Two-sided Dirac bounds for an inner electron in a screened Og atom

In the continuum in three dimensions (ħ = c = 1, unit mass), the radial Dirac equations are G′ + κG/r = (1 + E − V)F and F′ − κF/r = (1 − E + V)G, with V = −0.861/(r(1 + 0.024r)²). This is a rounded one-electron model for Z = 118, with mc² taken as 511 keV. The less singular solution is taken at r = 0. Bound the lowest level above −1 for κ = −3 (3d5/2), κ = 2 (3d3/2) and κ = −4 (4f7/2). Errors are relative to the binding energy 1 − E.

Bounds are rounded outwards (lower ones down, upper ones up). Errors come from the printed numbers.

Eliminating F shows that Q = ∫[(G′ + κG/r)²/(1 + E − V) + (1 − E + V)G²] dr vanishes on an eigenfunction. Its denominator is positive for E > −1, as V ≤ 0. Completing the square with any guess y(r) for −F/G gives Q ≥ ∫(1 + y²)(L − E)G² dr, where L = V + (1 − y² + y′ − 2κy/r)/(1 + y²). So E ≥ inf L. Since Q falls as E rises, any G with Q < 0 at a trial energy under 1 puts a level below it (Talman's minimax). Averages are taken in G². From a simple start, and with coefficients from convex optimization, each step adds the term that does best and can be rounded and proved in interval arithmetic, with near ties going to the shorter formula. A few of the others, picked by rank, are compared with it, using unrounded and uncertified optima. The tables give L at a few radii, the lower bound's error, and the time to round and prove it. Errors are measured from the middle of a validated node count's interval.

Take κ = −3 (3d5/2). As V ≥ −0.861/r, E ≥ √(1 − (0.861/3)²) ≥ 0.9579 (209%).
1. With y = 0.147, L = V + (0.978391 + 0.882/r)/1.021609 ≥ 0.9576, tightest at r = ∞.
2. Adding r/(50 + r) removes 99.7% of the error. That gain would be 99.6% as large with e^(−0.02r) and 67% with r/√(0.25 + r²). With y = 0.1466 − 0.09r/(50 + r), y′ + 6y/r = 0.8796/r − 0.18(175 + 3r)/(50 + r)² and L ≥ 0.986288, tightest at r ≈ 14.
3. Adding e^(−0.02r) removes 98% of the error. That gain would be 99% as large with r e^(−0.05r) and 80% with r/√(25 + r²). With y = 0.207 − 0.157362r/(50 + r) − 0.060416e^(−0.02r), y′ + 6y/r = 1.242/r − 0.314724(175 + 3r)/(50 + r)² + 0.00120832(r − 300)e^(−0.02r)/r and L ≥ 0.9863776, tightest at r ≈ 11 and 28.
4. Adding r e^(−0.2r) removes 91% of the error. That gain would be 98% as large with r/√(25 + r²) and 92% with r/√(400 + r²). With y = 0.2059 − 0.15611r/(50 + r) − 0.0593082e^(−0.02r) − 0.00001867r e^(−0.2r), y′ + 6y/r = 1.2354/r − 0.31222(175 + 3r)/(50 + r)² + 0.001186164(r − 300)e^(−0.02r)/r + 0.000003734(r − 35)e^(−0.2r) and L ≥ 0.98637913, tightest at r ≈ 4.9, 11 and 20.
A node count gives 0.986379281 < E < 0.986379283.
step | L(4) | L(8.2) | L(13) | L(19) | L(30) | error | time
1 | 0.9943 | 0.9897 | 0.9856 | 0.9818 | 0.9768 | 211% | 20 ms
2 | 0.986751 | 0.986414 | 0.986292 | 0.986354 | 0.986741 | 0.67% | 90 ms
3 | 0.9863958 | 0.9863795 | 0.9863779 | 0.9863790 | 0.9863778 | 0.012% | 0.2 s
4 | 0.98637920 | 0.98637916 | 0.98637915 | 0.98637915 | 0.98638180 | 0.0011% | 0.4 s
G = r³ e^(−0.26r) has ⟨V⟩ ≈ −0.04678273 and ⟨0.26²/(1.986472 − V)⟩ ≈ 0.03325428, whose sum is below −0.013528, so E ≤ 0.986472 (0.68%). G = r^2.67 e^(−0.231r) has ⟨V⟩ ≈ −0.046788012 and ⟨(0.33/r + 0.231)²/(1.986389 − V)⟩ ≈ 0.033176997, whose sum is below −0.013611, so E ≤ 0.986389 (0.071%). The Schrödinger equation gives about 0.986926, rest mass included, which these bounds exclude even without the node count.

Take κ = 2 (3d3/2).
1. With y = −1.07 + 1.086r/√(25 + r²), y′ − 4y/r = 4.28/r − 1.086(75 + 4r²)/(25 + r²)^(3/2) and L ≥ 0.9823, tightest at r ≈ 12.
2. Adding r e^(−0.5r) removes 83% of the error. That gain would be 95% as large with r/(0.5 + r). With y = −1.55 + 1.597r/√(25 + r²) + 0.275r e^(−0.5r), y′ − 4y/r = 6.2/r − 1.597(75 + 4r²)/(25 + r²)^(3/2) − 0.1375(6 + r)e^(−0.5r) and L ≥ 0.9846, tightest at r ≈ 8.5 and 16.
3. Adding r/(0.5 + r) removes 66% of the error. That gain would be 59% as large with r e^(−2r). With y = −3.26 + 0.66r/√(25 + r²) + 0.095r e^(−0.5r) + 2.68713r/(0.5 + r), y′ − 4y/r = 13.04/r − 0.66(75 + 4r²)/(25 + r²)^(3/2) − 0.0475(6 + r)e^(−0.5r) − 5.37426(3 + 8r)/(1 + 2r)² and L ≥ 0.98492, tightest at r ≈ 3.5, 8.5, 17 and ∞.
A node count gives 0.98508716 < E < 0.98508717.
step | L(4) | L(7.4) | L(12) | L(18) | L(30) | error | time
1 | 0.9841 | 0.9863 | 0.9824 | 0.9850 | 0.9911 | 19% | 0.2 s
2 | 0.98656 | 0.98476 | 0.98478 | 0.98466 | 0.98707 | 3.3% | 0.2 s
3 | 0.98509 | 0.98498 | 0.98499 | 0.98494 | 0.98546 | 1.1% | 0.5 s
G = r³ e^(−0.28r) has ⟨V⟩ ≈ −0.0518555 and ⟨(5/r − 0.28)²/(1.98532 − V)⟩ ≈ 0.0371664, whose sum is below −0.01468, so E ≤ 0.98532 (1.6%). G = r^2.48 e^(−0.232r) has ⟨V⟩ ≈ −0.052218415 and ⟨(4.48/r − 0.232)²/(1.9850911 − V)⟩ ≈ 0.037309493, whose sum is below −0.0149089, so E ≤ 0.9850911 (0.026%).

Take κ = −4 (4f7/2). As V ≥ −0.861/r, E ≥ √(1 − (0.861/4)²) ≥ 0.9765 (1370%).
1. With y = 0.008 + 5.05/(50 + r), y′ + 8y/r = 0.064/r + 5.05(400 + 7r)/(r(50 + r)²) and L ≥ 0.998318, tightest at r ≈ 30.
2. Adding 1/(20 + r) removes 95% of the error. That gain would be 99% as large with e^(−0.02r). With y = 0.021 + 3.13/(50 + r) + 0.5457/(20 + r), y′ + 8y/r = 0.168/r + 3.13(400 + 7r)/(r(50 + r)²) + 0.5457(160 + 7r)/(r(20 + r)²) and L ≥ 0.9983996, tightest at r ≈ 18 and 40.
3. Adding e^(−0.05r) removes 94% of the error. That gain would be 98% as large with r/(2500 + r²). With y = 0.0227 + 3.415/(50 + r) + 0.18443/(20 + r) + 0.008755e^(−0.05r), y′ + 8y/r = 0.1816/r + 3.415(400 + 7r)/(r(50 + r)²) + 0.18443(160 + 7r)/(r(20 + r)²) + 0.00043775(160/r − 1)e^(−0.05r) and L ≥ 0.9984036, tightest at r ≈ 23 and 48.
A node count gives 0.998403862 < E < 0.998403863.
step | L(10) | L(20) | L(31) | L(47) | L(70) | error | time
1 | 0.998879 | 0.998411 | 0.998318 | 0.998417 | 0.998643 | 5.4% | 90 ms
2 | 0.9984666 | 0.9984002 | 0.9984010 | 0.9984013 | 0.9984271 | 0.27% | 0.1 s
3 | 0.99840385 | 0.99840365 | 0.99840371 | 0.99840360 | 0.99840658 | 0.016% | 0.3 s
G = r⁴ e^(−0.14r) has ⟨V⟩ ≈ −0.0112412 and ⟨0.14²/(1.99852 − V)⟩ ≈ 0.0097526, whose sum is below −0.00148, so E ≤ 0.99852 (7.3%). G = r^3.05 e^(−0.108r) has ⟨V⟩ ≈ −0.01166189 and ⟨(0.95/r + 0.108)²/(1.998419 − V)⟩ ≈ 0.01007993, whose sum is below −0.001581, so E ≤ 0.998419 (0.95%).

Without the node counts, the best bounds above put E(2) − E(−3) between −0.751 and −0.658 keV, which fixes the sign of this spin–orbit splitting, and E(−4) − E(2) between 6.802 and 6.898 keV.